Anticommutation bounds for Ising bonds with mixed axes on a 12-site fragment of the triangular lattice

With Pauli matrices X, Y, Z on 12 sites, H is the sum of
XᵢXⱼ on i–j = 1–2, 1–5, 2–5, 3–4, 3–8, 4–8, 5–9, 5–10, 8–11, 8–12, 9–10, 11–12
ZᵢZⱼ on i–j = 2–6, 3–7, 6–7, 6–10, 7–11
2YᵢYⱼ on i–j = 5–6, 7–8
Bound its lowest eigenvalue E₀.

Bounds, including those on the stars' eigenvalues, are rounded outwards (lower ones down, upper ones up). Percentages come from the printed bounds.

The 19 terms alone give E₀ ≥ −17×1 − 2×2 = −21. If strings P anticommute in pairs, (Σ cP)² = Σ c². Split H into such groups, and add up their minima:
  X₂X₅ + Z₂Z₆ + 2Y₅Y₆ ≥ −√6
  X₃X₈ + Z₃Z₇ + 2Y₇Y₈ ≥ −√6
  X₉X₁₀ + Z₆Z₁₀ ≥ −√2
  X₁₁X₁₂ + Z₇Z₁₁ ≥ −√2
  the 9 terms left, one by one, ≥ −9
So E₀ ≥ −9×1 − 2×√6 − 2×√2 ≥ −16.728.

Halving some terms between two groups does better:
  X₁X₂ + 0.5Z₂Z₆ ≥ −√1.25
  X₂X₅ + 0.5Z₂Z₆ + Y₅Y₆ ≥ −1.5
  X₃X₄ + 0.5Z₃Z₇ ≥ −√1.25
  X₃X₈ + 0.5Z₃Z₇ + Y₇Y₈ ≥ −1.5
  X₅X₁₀ + 0.5Z₆Z₁₀ + Y₅Y₆ ≥ −1.5
  X₈X₁₁ + 0.5Z₇Z₁₁ + Y₇Y₈ ≥ −1.5
  X₉X₁₀ + 0.5Z₆Z₁₀ ≥ −√1.25
  X₁₁X₁₂ + 0.5Z₇Z₁₁ ≥ −√1.25
  the 5 terms left, one by one, ≥ −5
So E₀ ≥ −4×√1.25 − 5×1 − 4×1.5 ≥ −15.473.

Or split H into stars, each with half of each of one site's bonds. Their lowest eigenvalues are at least −1 for {1,4,9,12}, −1.119 for {2,3,10,11}, −2.237 for {5,8} and −1.803 for {6,7}, so E₀ ≥ −16.556.

From above, take a stabilizer state with X₁X₅ = X₄X₈ = X₅X₉ = X₈X₁₂ = Z₂Z₆ = Z₃Z₇ = Z₆Z₇ = Z₆Z₁₀ = Z₇Z₁₁ = −1. The other 10 terms average 0, as each anticommutes with one of these (X₁X₂ with Z₂Z₆, X₂X₅ with Z₂Z₆, X₃X₄ with Z₃Z₇, X₃X₈ with Z₃Z₇, X₅X₁₀ with Z₆Z₁₀, X₈X₁₁ with Z₇Z₁₁, X₉X₁₀ with Z₆Z₁₀, X₁₁X₁₂ with Z₇Z₁₁, …). So E₀ ≤ −9×1 = −9.

A Lanczos vector on 4096 states certifies E₀ ≤ −9.91976. Relative to that upper bound, the groups are 56% off, the stars 67% and the stabilizer state 9.3%. A moment bound minimizes ⟨H⟩ requiring only ⟨O†O⟩ ≥ 0, for O in the span of 1 and:
  the 36 single Paulis (13 moments after symmetry): E₀ ≥ −15.001, 51% off
  the 19 terms, knowing only which anticommute (Lovász): E₀ ≥ −14.753, 49% off
  the terms, with their true products (37 moments): E₀ ≥ −10.404, 4.9% off
  + all strings on a site or bond (65 moments): E₀ ≥ −10.083, 1.6% off
  + products of touching terms (132 moments, 0.2 s): E₀ ≥ −9.9273, 0.076% off
  + products of any two terms (373 moments, 2 s): E₀ ≥ −9.91977, <0.001% off

Uncertified means of each type of term:
term | Lovász | last relaxation | a ground state
XX | −0.880 | −0.322 | −0.322
ZZ | −0.528 | −0.840 | −0.840
YY | −0.387 | −0.466 | −0.466